Completing the square for a Coulomb potential with a 1/r⁶ core in three dimensions

(a) A particle in three dimensions has H = −∇² + V with V = 4/r⁶ − 8/r (ħ²/2m = 1). E₀ is its lowest energy. Bound E₀ from below by factorizing H, and from above by a trial state.
(b) E₀ is its lowest energy with angular momentum ℓ = 1. The rest is as in (a).
(c) E₀ is its lowest energy with angular momentum ℓ = 2. The rest is as in (a).

Bounds are rounded outwards (lower ones down, upper ones up). Gaps, and the percentages by which bounds miss, come from the rounded numbers as printed.

(a) The ground state has no node, so work among radial states. Here ∇²ψ = ψ″ + 2ψ′/r, with weight r².

For real W(r), integrating ‖ψ′ + Wψ‖² by parts gives H = A†A + U, with A = d/dr + W and U = V + div W − W², where div W = W′ + 2W/r (it is enough to treat ψ that vanish near r = 0). As A†A ≥ 0, E₀ ≥ inf U, and a number lies under U if the difference can be written with no negative term.

With W = a, U = −a² + (2a − 8)/r + 4/r⁶, and inf U is largest near a = 0.769. For W = 1,
  div W = 2/r and W² = 1
  U = −1 − 6/r + 4/r⁶
  r⁶(U + 5) = 4r⁶ − 6r⁵ + 4 = (r − 5/4)²(4r⁴ + 4r³ + 15r²/4 + 25r/8 + 125/64) + 971/1024 ≥ 0
so E₀ ≥ −5.

With W = b + a/r², U = −b² + (2b − 8)/r − 2ab/r² − a²/r⁴ + 4/r⁶, and inf U is largest near a = −2.86 and b = 1.50. For W = 3/2 − 71/(25r²),
  div W = 3/r and W² = 9/4 − 213/(25r²) + 5041/(625r⁴)
  U = −9/4 − 5/r + 213/(25r²) − 5041/(625r⁴) + 4/r⁶
  r⁶(U + 37/12) = 5r⁶/6 − 5r⁵ + 213r⁴/25 − 5041r²/625 + 4 = (r − 6/5)²[r(r − 12/5)²(5r/6 + 1) + (3/25)(r − 24/5)² + 73/5625] + 242r²/5625 + 292r/9375 ≥ 0
so E₀ ≥ −37/12 > −3.084.

Upper bound. The mean energy of any trial state is at least E₀. Take ψ = φ = r⁵ e^(−3r), so that ψ′/φ = 5/r − 3. Averaging over the normalized φ², ⟨rⁿ⁺¹⟩/⟨rⁿ⟩ = (n + 13)/6, so ⟨1/r⁶⟩ = 27/385, ⟨1/r²⟩ = 3/11 and ⟨1/r⟩ = 1/2. Then
  kinetic = ⟨9 − 30/r + 25/r²⟩ = 9 − 15 + 75/11 = 9/11
  potential = ⟨−8/r + 4/r⁶⟩ = −4 + 108/385 = −1432/385
and E₀ ≤ 9/11 − 1432/385 = −1117/385 < −2.901.

So −3.084 ≤ E₀ ≤ −2.901, a gap of 7.8% of the zero-point energy (2.35). Numerically (uncertified) E₀ ≈ −2.9983. On the same scale the lower bounds −5.000 and −3.084 miss it by 85% and 3.6%, and the upper by 4.1%. In the numerical state, and for the last W, ⟨A†A⟩ makes up 19% of E₀ + 37/12 and ⟨U + 37/12⟩ the other 81%.

(b) Writing ψ = rYf(r), with Y a spherical harmonic, makes f a radial function in 5 dimensions, with ∇²f = f″ + 4f′/r and weight r⁴.

For real W(r), integrating ‖f′ + Wf‖² by parts gives H = A†A + U, with A = d/dr + W and U = V + div W − W², where div W = W′ + 4W/r (it is enough to treat f that vanish near r = 0).

With W = a, U = −a² + (4a − 8)/r + 4/r⁶, and inf U is largest near a = 1.30. For W = 3/2,
  div W = 6/r and W² = 9/4
  U = −9/4 − 2/r + 4/r⁶
  r⁶(U + 10/3) = 13r⁶/12 − 2r⁵ + 4 = r(r − 3/2)²(13r³/12 + 5r²/4 + 21r/16 + 9/8) + (27/64)(r − 3)² + 13/64 ≥ 0
so E₀ ≥ −10/3 > −3.334.

With W = b + a/r², U = −b² + (4b − 8)/r − 2ab/r² + 2a/r³ − a²/r⁴ + 4/r⁶, and inf U is largest near a = −1.84 and b = 1.52. For W = 61/40 − 37/(20r²),
  div W = 61/(10r) − 37/(10r³) and W² = 3721/1600 − 2257/(400r²) + 1369/(400r⁴)
  U = −3721/1600 − 19/(10r) + 2257/(400r²) − 37/(10r³) − 1369/(400r⁴) + 4/r⁶
  r⁶(U + 101/40) = 319r⁶/1600 − 19r⁵/10 + 2257r⁴/400 − 37r³/10 − 1369r²/400 + 4 = (r − 4/3)²[(r − 4)²(319r²/1600 + 17r/75 + 9331/103680) + 3577r²/20736 + 12767r/64800] + (1/2)(r − 151/90)² + 4751/145800 ≥ 0
so E₀ ≥ −101/40 = −2.525.

Upper bound. Take f = φ = r⁴ e^(−3r), so that f′/φ = 4/r − 3. Averaging over the normalized φ², ⟨rⁿ⁺¹⟩/⟨rⁿ⟩ = (n + 13)/6, so ⟨1/r⁶⟩ = 27/385, ⟨1/r²⟩ = 3/11 and ⟨1/r⟩ = 1/2. Then
  kinetic = ⟨9 − 24/r + 16/r²⟩ = 9 − 12 + 48/11 = 15/11
  potential = ⟨−8/r + 4/r⁶⟩ = −4 + 108/385 = −1432/385
and E₀ ≤ 15/11 − 1432/385 = −907/385 < −2.355.

So −2.525 ≤ E₀ ≤ −2.355, a gap of 7.0% of the binding energy. Numerically (uncertified) E₀ ≈ −2.4280. On the same scale the lower bounds −3.334 and −2.525 miss it by 37% and 4.0%, and the upper by 3.0%. In the numerical state, and for the last W, ⟨A†A⟩ makes up 26% of E₀ + 101/40 and ⟨U + 101/40⟩ the other 74%.

(c) Writing ψ = r²Yf(r), with Y a spherical harmonic, makes f a radial function in 7 dimensions, with ∇²f = f″ + 6f′/r and weight r⁶.

For real W(r), integrating ‖f′ + Wf‖² by parts gives H = A†A + U, with A = d/dr + W and U = V + div W − W², where div W = W′ + 6W/r (it is enough to treat f that vanish near r = 0).

With W = a, U = −a² + (6a − 8)/r + 4/r⁶, and inf U is largest near a = 1.28. For W = 5/4,
  div W = 15/(2r) and W² = 25/16
  U = −25/16 − 1/(2r) + 4/r⁶
  r⁶(U + 85/48) = 5r⁶/24 − r⁵/2 + 4 = (r − 2)²(5r⁴/24 + r³/3 + r²/2 + 2r/3 + 2/3) + 4/3 ≥ 0
so E₀ ≥ −85/48 > −1.771.

Upper bound. Take f = φ = r^(5/3) e^(−5r/3), so that f′/φ = 5/(3r) − 5/3. Averaging over the normalized φ², ⟨rⁿ⁺¹⟩/⟨rⁿ⟩ = (3n + 31)/10, so ⟨1/r⁶⟩ = 625/38038, ⟨1/r²⟩ = 1/7 and ⟨1/r⟩ = 5/14. Then
  kinetic = ⟨25/9 − 50/(9r) + 25/(9r²)⟩ = 25/9 − 125/63 + 25/63 = 25/21
  potential = ⟨−8/r + 4/r⁶⟩ = −20/7 + 1250/19019 = −53090/19019
and E₀ ≤ 25/21 − 53090/19019 < −1.600.

So −1.771 ≤ E₀ ≤ −1.600, a gap of 11% of the binding energy. Numerically (uncertified) E₀ ≈ −1.6189. On the same scale the lower bound misses it by 9.4%, and the upper by 1.2%. In the numerical state, ⟨A†A⟩ makes up 37% of E₀ + 85/48 and ⟨U + 85/48⟩ the other 63%.